Ground-state bootstrap of three planar rotors with chiral coupling

The angles φⱼ have period 2π, and nⱼ = −i ∂/∂φⱼ has no cut-off. H = n₁² + 0.5n₂² + n₃² + V, with
  V = 2 cos 2φ₁ + 2 sin(φ₁ − φ₃) + 2 sin(φ₁ − φ₂) + 2 cos 2φ₂ + 2 sin(φ₂ − φ₃) + 2 cos 2φ₃.
Bound the ground energy E₀ on both sides.

Bounds are rounded outwards (lower ones down, upper ones up). Gaps and growth factors come from the printed numbers.

The ground state is invariant under (φ₁, φ₂, φ₃) → (φ₁ + π, φ₂ + π, φ₃ + π) and (φ₁, φ₂, φ₃) → (−φ₃, −φ₂, −φ₁). For an angle θ, write i[H, θ] = 2κm with [θ, m] = i, and V′ = i[m, V]. The stationarity of m sin tθ is the recursion 2κt⟨m cos tθ m⟩ = ⟨V′ sin tθ⟩ − ½κt³⟨cos tθ⟩. For instance, at t = 1:
  θ = 2φ₁: κ = 4, m = 0.5n₁, V′ = −2 sin 2φ₁ + cos(φ₁ − φ₃) + cos(φ₁ − φ₂)
    ⟨m cos θ m⟩ = (−2 − 4⟨cos 2φ₁⟩ + ⟨sin(φ₁ + φ₂)⟩ + ⟨sin(φ₁ + φ₃)⟩ + 2⟨cos 4φ₁⟩ + ⟨sin(3φ₁ − φ₃)⟩ + ⟨sin(3φ₁ − φ₂)⟩)/16
  θ = φ₁ − φ₃: κ = 2, m = 0.5n₁ − 0.5n₃, V′ = −2 sin 2φ₁ + 2 cos(φ₁ − φ₃) + cos(φ₁ − φ₂) + cos(φ₂ − φ₃) + 2 sin 2φ₃
    ⟨m cos θ m⟩ = −0.5⟨cos(φ₁ + φ₃)⟩ − 0.25⟨cos(φ₁ − φ₃)⟩ + 0.125⟨sin(φ₁ − φ₂)⟩ + 0.125⟨sin(φ₂ − φ₃)⟩ + 0.25⟨cos(3φ₁ − φ₃)⟩ + 0.25⟨sin(2φ₁ − 2φ₃)⟩ + 0.125⟨sin(2φ₁ − φ₂ − φ₃)⟩ + 0.125⟨sin(φ₁ + φ₂ − 2φ₃)⟩ + 0.25⟨cos(φ₁ − 3φ₃)⟩

For a real periodic F, H is the local energy ε = (H exp F)/exp F plus a positive form in the operators ∂ⱼ − ∂ⱼF. Take
  F = −0.3 cos 2φ₁ − 0.4 sin(φ₁ − φ₃) − 0.5 sin(φ₁ − φ₂) − 0.5 cos 2φ₂ − 0.5 sin(φ₂ − φ₃) − 0.3 cos 2φ₃
  ∂₁F = 0.6 sin 2φ₁ − 0.4 cos(φ₁ − φ₃) − 0.5 cos(φ₁ − φ₂)
  ∂₂F = 0.5 cos(φ₁ − φ₂) + sin 2φ₂ − 0.5 cos(φ₂ − φ₃)
  ∂₃F = 0.4 cos(φ₁ − φ₃) + 0.5 cos(φ₂ − φ₃) + 0.6 sin 2φ₃
  ε = −1.145 + 0.8 cos 2φ₁ + 0.05 sin(φ₁ + φ₂) + 0.125 cos(φ₁ − φ₃) + 1.2 sin(φ₁ − φ₃) − 0.2 cos(φ₁ − φ₂) + 1.25 sin(φ₁ − φ₂) + cos 2φ₂ − 0.05 sin(φ₂ + φ₃) − 0.2 cos(φ₂ − φ₃) + 1.25 sin(φ₂ − φ₃) + 0.8 cos 2φ₃ + 0.18 cos 4φ₁ + 0.24 sin(3φ₁ − φ₃) + 0.3 sin(3φ₁ − φ₂) − 0.16 cos(2φ₁ − 2φ₃) − 0.2 cos(2φ₁ − φ₂ − φ₃) − 0.1875 cos(2φ₁ − 2φ₂) − 0.2 cos(φ₁ + φ₂ − 2φ₃) + 0.24 sin(φ₁ − 3φ₃) + 0.125 cos(φ₁ − 2φ₂ + φ₃) + 0.25 sin(φ₁ − 3φ₂) + 0.25 cos 4φ₂ + 0.25 sin(3φ₂ − φ₃) − 0.1875 cos(2φ₂ − 2φ₃) + 0.3 sin(φ₂ − 3φ₃) + 0.18 cos 4φ₃
A sum of squares proves ε ≥ −4.39, so E₀ ≥ −4.39.

At level L, an operator O combines products of up to L of V's exponentials, and of up to L − 1 with one nⱼ. Every state has ⟨O†O⟩ ≥ 0, and the ground state is stationary and has ⟨O†[H, O]⟩ ≥ 0 too. The least and greatest ⟨H⟩ that they allow bound E₀, by exactly checked semidefinite duals. The gap is from the lower bound to the best trial energy, relative to the energy gained from V, −E₀ ≈ 3.53.

L | operators | lower, from ⟨O†O⟩ alone | lower | upper | gap | seconds
1 | 16 | −4.14 | −3.93 | none | 0.11 | 0.2
2 | 106 | −3.568 | −3.542 | −0.81 | 0.0042 | 78

Trial states give E₀ ≤ −3.18 (a product state) and E₀ ≤ −3.527 (all |nⱼ| ≤ 9). With constraints left out at level 2:

restriction | lower | distance from the best trial energy grows by
no exponential multiplies an nⱼ | −3.616 | ×5.9
no product of two exponentials | −3.607 | ×5.3
no new operator uses 2φ₂ | −3.582 | ×3.7

The constraints bound other means too. The last two columns are uncertified.

mean of | certified at level 2, with ⟨H⟩ ≤ the trial energy | an optimum of ⟨O†O⟩ ≥ 0 at level 1 | product state
sin(φ₁ − φ₂) | [−0.529, −0.489] | −0.50 | −0.42
sin(φ₁ − φ₃) | [−0.597, −0.531] | −0.52 | −0.58

Second-order perturbation theory gives −5.67, which is provably too low. The harmonic approximation min V + ½Σω, with min V ≈ −7.794 and ω ≈ 2.96, 3.58, 4.25, gives −2.399, which is provably too high.